Bounds without integrals for a cosine potential between two walls

(a) A particle on 0 < θ < π, with ψ = 0 at both ends, has H = −d²/dθ² + V with V = −cos θ + 6 cos 2θ (ħ²/2m = 1). E₀ is its lowest energy. Enclose E₀ between the extremes of local energies.
(b) As in (a), with V = −4 cos θ + 6 cos 2θ.
(c) As in (a), with V = −6 cos θ + 6 cos 2θ.

Bounds are rounded outwards (lower ones down, upper ones up). Gaps and percentages come from the rounded numbers as printed.

(a) Writing ψ = f(θ) sin θ turns H into −∇² + V on f, where ∇²f = f″ + 2f′ cot θ, with weight sin²θ, and V gains the constant 1. With c = cos θ ∈ [−1, 1] and the constant 1 included, V = 12c² − c − 5.

The positive function φ = exp(−∫W dθ) has the local energy U = Hφ/φ = V + div W − W², where div W = W′ + 2W cot θ. Barta's inequality gives E₀ ≥ inf U. If φ has finite energy, its energy is an average of U, so E₀ ≤ sup U too.

With W = ac sin θ, U = a²c⁴ + (−a² + 4a + 12)c² − c − a − 5, and inf U is largest near a = −1.96. For W = −2c sin θ,
  div W = 2 − 8c² and W² = 4c² − 4c⁴
  U = 4c⁴ − c − 3
  U + 53/16 = 4c⁴ − c + 5/16 = 4(c² − 1/8)² + (c − 1/2)² ≥ 0
so E₀ ≥ −53/16 > −3.32.

The same form can make sup U small instead. For W = −(16c/5) sin θ,
  div W = 16/5 − 64c²/5 and W² = 256c²/25 − 256c⁴/25
  U = 256c⁴/25 − 276c²/25 − c − 9/5
  −8/5 − U = −256c⁴/25 + 276c²/25 + c + 1/5 = (c + 1)[(c + 1/16)²(551/50 − 256c/25) + (1/2)(c − 43/80)² + 1/80] ≥ 0
so E₀ ≤ −8/5 = −1.6. Here φ is smooth and bounded.

With W = (bc + a) sin θ, U = b²c⁴ + 2abc³ + (a² − b² + 4b + 12)c² + (−2ab + 3a − 1)c − a² − b − 5, and inf U is largest near a = 0.148 and b = −2.14. For W = (7/48 − 25c/12) sin θ,
  div W = −25c²/3 + 7c/16 + 25/12 and W² = −625c⁴/144 + 175c³/288 + 3317c²/768 − 175c/288 + 49/2304
  U = 625c⁴/144 − 175c³/288 − 167c²/256 + 13c/288 − 6769/2304
  U + 89/30 = (c + 1/4)²[(625/144)(c − 8/25)² + 7/1296] + (5/324)(c − 1/5)² ≥ 0
so E₀ ≥ −89/30 > −2.97.

The same form can make sup U small instead. For W = (1/3 − 3c) sin θ,
  div W = −12c² + c + 3 and W² = −9c⁴ + 2c³ + 80c²/9 − 2c + 1/9
  U = 9c⁴ − 2c³ − 80c²/9 + 2c − 19/9
  −2 − U = −9c⁴ + 2c³ + 80c²/9 − 2c + 1/9 = 9(c + 1)(1 − c)(c − 1/9)² ≥ 0
so E₀ ≤ −2. Here φ is smooth and bounded.

So −2.97 ≤ E₀ ≤ −2.00, a gap of 30% of the zero-point energy (3.21). Numerically (uncertified) E₀ ≈ −2.808. On the same scale the lower bounds −3.32 and −2.97 miss it by 16% and 5.0%, and the upper bounds −1.60 and −2.00 by 38% and 25%.

(b) With c = cos θ ∈ [−1, 1] and the constant 1 included, V = 12c² − 4c − 5.

With W = ac sin θ, U = a²c⁴ + (−a² + 4a + 12)c² − 4c − a − 5, and inf U is largest near a = −1.40. For W = −c sin θ,
  div W = 1 − 4c² and W² = c² − c⁴
  U = c⁴ + 7c² − 4c − 4
  U + 14/3 = c⁴ + 7c² − 4c + 2/3 = 6(c − 1/3)² + c⁴ + c² ≥ 0
so E₀ ≥ −14/3 > −4.67.

The same form can make sup U small instead. For W = −4c sin θ,
  div W = 4 − 16c² and W² = 16c² − 16c⁴
  U = 16c⁴ − 20c² − 4c − 1
  −3/5 − U = −16c⁴ + 20c² + 4c + 2/5 = (c + 1/10)²[(c + 1)(96/5 − 16c) + 8/25] + (8c/125 + 128/625) ≥ 0
so E₀ ≤ −3/5 = −0.6. Here φ is smooth and bounded.

With W = (bc + a) sin θ, U = b²c⁴ + 2abc³ + (a² − b² + 4b + 12)c² + (−2ab + 3a − 4)c − a² − b − 5, and inf U is largest near a = 0.590 and b = −2.12. For W = (3/5 − 11c/5) sin θ,
  div W = −44c²/5 + 9c/5 + 11/5 and W² = −121c⁴/25 + 66c³/25 + 112c²/25 − 66c/25 + 9/25
  U = 121c⁴/25 − 66c³/25 − 32c²/25 + 11c/25 − 79/25
  U + 133/40 = (121/25)(c² − 3c/11 − 1/6)² + (2/75)(c + 1)(1 − c) + 7/1800 ≥ 0
so E₀ ≥ −133/40 > −3.33.

The same form can make sup U small instead. For W = (1 − 7c/2) sin θ,
  div W = −14c² + 3c + 7/2 and W² = −49c⁴/4 + 7c³ + 45c²/4 − 7c + 1
  U = 49c⁴/4 − 7c³ − 53c²/4 + 6c − 5/2
  −7/4 − U = −49c⁴/4 + 7c³ + 53c²/4 − 6c + 3/4 = (c − 1/5)²[(c + 1)(287/20 − 49c/4) + 227/2425] + (1323/9700)(c − 118/105)² ≥ 0
so E₀ ≤ −7/4 = −1.75. Here φ is smooth and bounded.

So −3.33 ≤ E₀ ≤ −1.75, a gap of 50% of the zero-point energy (3.18). Numerically (uncertified) E₀ ≈ −3.151. On the same scale the lower bounds −4.67 and −3.33 miss it by 48% and 5.6%, and the upper bounds −0.60 and −1.75 by 80% and 44%.

(c) With c = cos θ ∈ [−1, 1] and the constant 1 included, V = 12c² − 6c − 5.

With W = ac² sin θ, U = a²c⁶ − a²c⁴ + 5ac³ + 12c² − (2a + 6)c − 5, and inf U is largest near a = −2.03. For W = −c² sin θ,
  div W = 2c − 5c³ and W² = c⁴ − c⁶
  U = c⁶ − c⁴ − 5c³ + 12c² − 4c − 5
  U + 11/2 = c⁶ − c⁴ − 5c³ + 12c² − 4c + 1/2 = (c − 1/4)²[c²(c + 1/4)² + (1 − c)(7c/8 + 101/16) + 261/256] + 2c² + (3c/512 + 171/4096) ≥ 0
so E₀ ≥ −11/2 = −5.5.

With W = (bc + a) sin θ, U = b²c⁴ + 2abc³ + (a² − b² + 4b + 12)c² + (−2ab + 3a − 6)c − a² − b − 5, and inf U is largest near a = 0.877 and b = −2.08. For W = (13/15 − 61c/30) sin θ,
  div W = −122c²/15 + 13c/5 + 61/30 and W² = −3721c⁴/900 + 793c³/225 + 203c²/60 − 793c/225 + 169/225
  U = 3721c⁴/900 − 793c³/225 + 29c²/60 + 28c/225 − 1673/450
  U + 931/250 = (c − 1/2)²[(3721/900)(c + 9/122)² + 11/5400] + (19/540)(c − 1/20)² ≥ 0
so E₀ ≥ −931/250 > −3.73.

The same form can make sup U small instead. For W = (5/3 − 11c/3) sin θ,
  div W = −44c²/3 + 5c + 11/3 and W² = −121c⁴/9 + 110c³/9 + 32c²/3 − 110c/9 + 25/9
  U = 121c⁴/9 − 110c³/9 − 40c²/3 + 101c/9 − 37/9
  −479/243 − U = (c − 1/3)²[(c + 1)(451/27 − 121c/9) + 8/27] + (61/243)(1 − c) ≥ 0
so E₀ ≤ −479/243 < −1.97. Here φ is smooth and bounded.

So −3.73 ≤ E₀ ≤ −1.97, a gap of 56% of the zero-point energy (3.15). Numerically (uncertified) E₀ ≈ −3.598. On the same scale the lower bounds −5.50 and −3.73 miss it by 60% and 4.2%, and the upper by 52%.